Temple's bound by hand for the lowest Pᵉ level of charges −2, −1, +7 with masses 3, 2, 12

Particles 1, 2 and 3 have charges −2, −1, +7 and masses 3, 2, 12, and move in continuous space. With ħ = 1,
H = p₁²/6 + p₂²/4 + p₃²/24 − 14/r₁ − 7/r₂ + 2/r₁₂,
where r₁ and r₂ are measured from particle 3 and p₃ = −p₁ − p₂.
The Pᵉ sector has L = 1 and even parity. It has no s orbitals, so its continuum starts at E∞ = −58.8, the 2p energy of the pair (1, 3), whose reduced mass is 2.4. Enclose its lowest level E₁ with a single exponential, relative to the binding energy B = E∞ − E₁.

Bounds are rounded outwards (lower ones down, upper ones up). Gaps and the final percentages come from the printed numbers.

Removing the recoil. Particle 3's kinetic energy and a share of particle 1's attraction form a hydrogenic problem, with no s wave in this sector, so p₃²/24 − 2.8/r₁ ≥ −12 × 2.8²/8. That leaves an atom with a fixed centre:
H ≥ H′ = p₁²/6 + p₂²/4 − 11.2/r₁ − 7/r₂ + 2/r₁₂ − 11.76

The next level. Removing the positive term 2/r₁₂ lowers the first levels to −71.05 (2p2p), −64.244… (2p3p) and −61.862… (2p4p). On 2p2p and 2p3p, r₁₂ has the matrix D ≈ [0.3913, −0.1187; −0.1187, 0.9085], and by Cauchy–Schwarz 1/r₁₂ is at least the operator that is D⁻¹ on them and 0 elsewhere (Bazley's projection). Adding 2D⁻¹ to their energies gives [−65.728, 0.695; 0.695, −61.952], with eigenvalues −65.852 and −61.828. 2p4p and the higher states stay put, so, rounding down, E₂ ≥ −61.87. With no level in between, (H − E₁)(H + 61.87) ≥ 0, which is Temple's E₁ ≥ ⟨H⟩ − σ²/(−61.87 − ⟨H⟩) for a state with ⟨H⟩ < −61.87 and variance σ².

An uncorrelated function. Take φ = A exp(−16.8r₁ − 3.2r₂), with wⱼ = xⱼ + iyⱼ, A = w₁z₂ − z₁w₂ and θᵢ the angle at particle i:
Hφ/φ = −4634/75 − 49/(15r₂) + 2/r₁₂ − 4.48 cos θ₃.
Here ⟨1/r₂⟩ = 1.6, ⟨1/r₁₂⟩ ≈ 1.54891 and ⟨cos θ₃⟩ = 0, so ⟨H⟩ ≈ −61.78667 − 5.22667 + 3.09782 = −63.91552, which rounds up to −63.9155. Also ⟨1/r₁₂²⟩ ≈ 3.13095, ⟨1/r₂²⟩ = 256/75, ⟨1/(r₂r₁₂)⟩ ≈ 3.18796, ⟨cos² θ₃⟩ = 0.2 and ⟨cos θ₃/r₁₂⟩ ≈ 0.0844884. The covariances of 1/r₂, 1/r₁₂ and cos θ₃ are
[0.8533, 0.7097, 0; 0.7097, 0.7318, 0.08449; 0, 0.08449, 0.2000].
Weighted by the coefficients in Hφ/φ, the diagonal gives 9.11 + 2.93 + 4.01 and the cross terms −10.79, so σ² ≈ 5.26. Subtracting 5.26/2.0455 gives −66.487 ≤ E₁ ≤ −63.9155.

A correlated function. Take φ = A exp(−16.8r₁ − 3.4r₂ − 0.45r₁₂):
Hφ/φ ≈ −62.256042 − 91/(30r₂) + 2.75/r₁₂ − 2.52 cos θ₁ − 0.765 cos θ₂ − 4.76 cos θ₃.
Here ⟨1/r₂⟩ ≈ 1.915067, ⟨1/r₁₂⟩ ≈ 1.849952, ⟨cos θ₁⟩ ≈ 0.1934467, ⟨cos θ₂⟩ ≈ 0.9558543 and ⟨cos θ₃⟩ ≈ 0.02560324, so ⟨H⟩ ≈ −62.256042 − 5.809037 + 5.087368 − 0.487486 − 0.731229 − 0.121871 = −64.318297, which rounds up to −64.3182. The covariances of 1/r₂, 1/r₁₂, cos θ₁, cos θ₂ and cos θ₃ are
[1.20620, 0.969679, 0.115438, −0.0543266, −0.00145518; 0.969679, 1.03123, −0.00978071, −0.0483282, 0.115438; 0.115438, −0.00978071, 0.194399, −0.00575336, −0.183393; −0.0543266, −0.0483282, −0.00575336, 0.00644026, −0.00646745; −0.00145518, 0.115438, −0.183393, −0.00646745, 0.200638].
Weighted by the coefficients in Hφ/φ, the diagonal gives 11.09838 + 7.79868 + 1.23451 + 0.00377 + 4.54598 and the cross terms −21.85903, so σ² ≈ 2.8223. Subtracting 2.8223/2.4482 gives −65.472 ≤ E₁ ≤ −64.3182.

For scale, a separate calculation with 91 Hylleraas terms gives −64.50523 ≤ E₁ ≤ −64.50498, whose upper end gives B ≈ 5.70. These are several choices of exp(−αr₁ − βr₂ + γr₁₂), some tuned on a coarse grid:
choice | α, β, γ | E₁ ≤ | σ² | E₁ ≥ | gap/B
hydrogenic | 16.8, 6, 0 | −63.855 | 14.67 | −71.25 | 1.3
tuned for ⟨H⟩ at γ = 0 | 16.8, 4.6, 0 | −64.404 | 6.06 | −66.796 | 0.42
tuned for Temple at γ = 0 | 16.8, 3.2, 0 | −63.9155 | 5.26 | −66.487 | 0.45
tuned for ⟨H⟩ | 16.6, 4, −0.6 | −64.475 | 2.93 | −65.600 | 0.20
tuned for Temple | 16.8, 3.4, −0.45 | −64.3182 | 2.8223 | −65.472 | 0.20
exact cusps | 16.8, 6, 1.2 | −63.733 | 41.1 | −85.8 | 3.9

One more term, ψ = (1 + t f) A exp(−16.8r₁ − 3.4r₂ − 0.45r₁₂), with t chosen for the lower bound:
f | t | E₁ ≤ | σ² | E₁ ≥ | gap/B
r₁₂² | −0.071 | −64.354 | 2.6753 | −65.432 | 0.19
r₁r₂ cos θ₃ | 0.21 | −64.322 | 2.5624 | −65.368 | 0.18
r₂² | 0.75 | −63.882 | 2.84 | −65.294 | 0.25
The table leaves out f = r₁₂, (r₁ − r₂)², r₁r₂, r₁, r₂ and (r₁₂ − r₂), each of which removes under 3% of the lower bound's error. For f = r₂², in Lehmann's form, E₁ ≥ −61.87 + ‖(H + 61.87)ψ‖²/⟨ψ|H + 61.87|ψ⟩ ≈ −61.87 − (8.816 + 5.700t + 1.649t²)/(2.448 + 2.002t + 0.2584t²), which at t = 0.75 is at least −65.294.

Measured from −64.50498, that function's upper bound is 11% of B higher and its lower bound 14% lower, against 110% without repulsion. Bazley's small matrix itself gives E₁ ≥ −65.86, which is 24% lower.